Moment hierarchy for the spin-1/2 Heisenberg model on an eight-coordinated hexagonal net, J = (0.4, 1)

Spins 1/2 sit on an infinite eight-coordinated hexagonal net. Its 3D cell has six sites (A1 to A6), and A5(0,0,−1) is A5 shifted by (0,0,−1) cells. Each cell's 24 bonds form two symmetry classes:
class 1, J₁ = 0.4: A1–A5, A1–A5(0,0,−1), A1–A6(−1,0,0), A1–A6(−1,0,−1), A2–A4(0,−1,0), A2–A4(0,−1,−1), A2–A6, A2–A6(0,0,−1), A3–A4, A3–A4(0,0,−1), A3–A5(1,1,0), A3–A5(1,1,−1) (making one-dimensional strands)
class 2, J₂ = 1: A1–A2, A1–A2(0,1,0), A1–A3, A1–A3(−1,0,0), A2–A3, A2–A3(−1,−1,0), A4–A5, A4–A5(0,1,0), A4–A6, A4–A6(−1,0,0), A5–A6, A5–A6(−1,−1,0) (making sheets)
H = Σ J Sᵢ·Sⱼ counts each bond once, with ħ = 1. Bound the ground-state energy per site, e.

Bounds and proved ranges are rounded outwards (lower ends down, upper ends up), and a tiny safety margin can shift even round values. Gaps and percentages come from the printed numbers.

Let c₁, c₂ be the means of ⟨S·S⟩ over each class. Then e = 0.8 c₁ + 2c₂. Adding angular momenta shows 4c₁ + 4c₂ ≥ −5/2 on an eight-arm star and 3c₂ ≥ −3/4 on a triangle (A1, A2, A3). Multiplying by 0.2 and 0.4 and summing gives e ≥ −0.8000.

Any state bounds e from above. These repeat a unit along the given cell vectors, perhaps with commuting or disjoint gates on top, so that interval arithmetic can evaluate them on the infinite lattice.
optimized unit | repeated by | e ≤
18 unentangled spins | (2,1,0) (1,2,0) (0,0,1) | −0.45 + 10⁻⁶
18 spins with 72 commuting gates exp(−iθSᶻSᶻ), one a bond, in local axes | (2,1,0) (1,2,0) (0,0,1) | −0.5480
one 16-site and one 2-site cluster | (2,1,0) (1,2,0) (0,0,1) | −0.5114
one 16-site and one 2-site cluster joined by three 4-site and two 3-site gates | (2,1,0) (1,2,0) (0,0,1) | −0.5397

The matrix ⟨P†Q⟩ over any list of operators is positive semidefinite in every state. A ground state averaged over symmetries keeps its energy, so entries can be equated under translations and 24 point operations, and many vanish or coincide by spin symmetries and time reversal. Optimizing over the remaining entries, or moments, is a semidefinite program, whose dual certificate is verified in interval arithmetic. The list is centred on A1, with 1 included, and reach is the sum of an operator's sites' distances from the centre, in bonds. For example, with A1, A5, A2 as sites 0 to 2, the matrix's real part, summed over components, includes
P \ Q | S₀ | S₁ | S₂ | iS₀×S₁ | iS₀×S₂
S₀ | 3/4 | c₁ | c₂ | −c₁ | −c₂
S₁ | c₁ | 3/4 | ⟨S₁·S₂⟩ | c₁ | 0
S₂ | c₂ | ⟨S₁·S₂⟩ | 3/4 | 0 | c₂
iS₀×S₁ | −c₁ | c₁ | 0 | 3/8 − (1/2)c₁ | (1/2)⟨S₁·S₂⟩
iS₀×S₂ | −c₂ | 0 | c₂ | (1/2)⟨S₁·S₂⟩ | 3/8 − (1/2)c₂

rung | operators added (how many) | moments | e ≥ | relative gap to −0.5480 | uncertified c₁, c₂ | seconds
1 | Sᵢ to reach 1 (9) | 11 | −1.3501 | 146% | −0.75, −0.38 | <0.1
2 | Sᵢ to reach 2 (41) | 54 | −1.3501 | 146% | −0.75, −0.38 | <0.1
3 | Sᵢ·Sⱼ on bonds to reach 3 (62) | 250 | −0.8769 | 60% | −0.47, −0.25 | <0.1
4 | Sᵢ×Sⱼ on bonds to reach 2 (10) | 260 | −0.6654 | 21% | −0.26, −0.23 | <0.1
5 | rank-2 SᵢSⱼ on bonds to reach 2 (10) | 260 | −0.6654 | 21% | −0.26, −0.23 | <0.1
6 | products of spins two steps apart to reach 2 (174) | 1285 | −0.6499 | 19% | −0.25, −0.22 | 1
7 | three-spin products to reach 2 (112) | 1285 | −0.6361 | 16% | −0.26, −0.21 | 2
8 | Sᵢ·Sⱼ on bonds to reach 4 (86); Sᵢ×Sⱼ on bonds to reach 4 (86); rank-2 SᵢSⱼ on bonds to reach 4 (86); three-spin products to reach 3 (320) | 3031 | −0.6136 | 12% | −0.26, −0.20 | 20
Rank 2 is the symmetric traceless part of the tensor product, and pairs two steps apart get all three products. Three-spin products live on connected triples, as Sᵢ(Sⱼ·Sₖ) and Sᵢ·(Sⱼ×Sₖ). The levels of a four-arm star require 4c₁ ≥ −1.5, but rungs 1, 2 and 3 have −3.00, −3.00 and −1.88. Rung 4 has −1.04.

Starting from rung 7's −0.6361, each group of operators is either dropped or extended by one shell, and the extensions' gains were used to choose rung 8:
operators | e ≥ if dropped | next reach (how many) | moments | e ≥ if extended
Sᵢ | −0.6372 | 3 (117) | 2719 | −0.6290
Sᵢ·Sⱼ on bonds | −0.6387 | 4 (86) | 1538 | −0.6345
Sᵢ×Sⱼ on bonds | −0.6366 | 3 (62) | 2275 | −0.6228
rank-2 SᵢSⱼ on bonds | −0.6361 | 3 (62) | 2275 | −0.6361
products of spins two steps apart | −0.6488 | 3 (318) | 2845 | −0.6307
three-spin products | −0.6499 | 3 (320) | 2275 | −0.6191
Dropping three-spin products costs most, 0.0138 or 16% of that rung's gap. Of the extensions that were run, that of three-spin products gains most, 0.017 or 19% of that rung's gap. Adding Sᵢ·Sⱼ on bonds gained 0.4732 at first, but only 0.0026 of that is lost by dropping them now.

Rung 8 raises the −0.8000 worked out above to −0.6136, with a separate certificate that isn't printed. So −0.6136 ≤ e ≤ −0.5480, which is 0.0980 to 0.1636 below the unentangled state's −0.45. Diagonalizing 18 sites with periods (1,1,−1) (1,0,1) (0,1,1) gives an uncertified −0.5287, which the upper bound rules out for the infinite lattice. Minimizing and maximizing a mean under rung 7 and e ≤ −0.5480 bounds it too.
symmetry-averaged mean | rung 8, uncertified | best trial state | proved range
c₁ | −0.258 | −0.254 | −0.349 to −0.081
c₂ | −0.204 | −0.173 | −0.242 to −0.134
S·S on A1–A4 (2 steps) | 0.121 | not run | −0.135 to 0.246
S·S on A1–A2(−1,0,0) (2 steps) | 0.198 | not run | ≥ −0.170
S·S on A1–A4(−1,−1,0) (3 steps) | −0.203 | not run | ≥ −0.467
S·S on A1–A1(1,1,0) (3 steps) | −0.104 | not run | ≥ −0.539
S·S on A1–A4(0,0,1) (4 steps) | 0.116 | not run | not run

At other values of J₁, rung 7 and a state with commuting gates, its repeating unit and angles chosen afresh for each row, give these bounds, beside the rung's uncertified means:
J₁ | e ≥ | e ≤ | relative gap | c₁ | c₂ | S·S on A1–A4
−0.2 | −0.5292 | −0.4478 | 18% | 0.16 | −0.23 | −0.11
0 | −0.4852 | −0.3769 | 29% | 0.00 | −0.24 | 0.00
0.2 | −0.5403 | −0.4533 | 19% | −0.21 | −0.23 | 0.11
0.6 | −0.7481 | −0.6542 | 14% | −0.29 | −0.20 | 0.13
0.8 | −0.8692 | −0.7673 | 13% | −0.31 | −0.19 | 0.13
1.2 | −1.1260 | −1.0046 | 12% | −0.33 | −0.17 | 0.13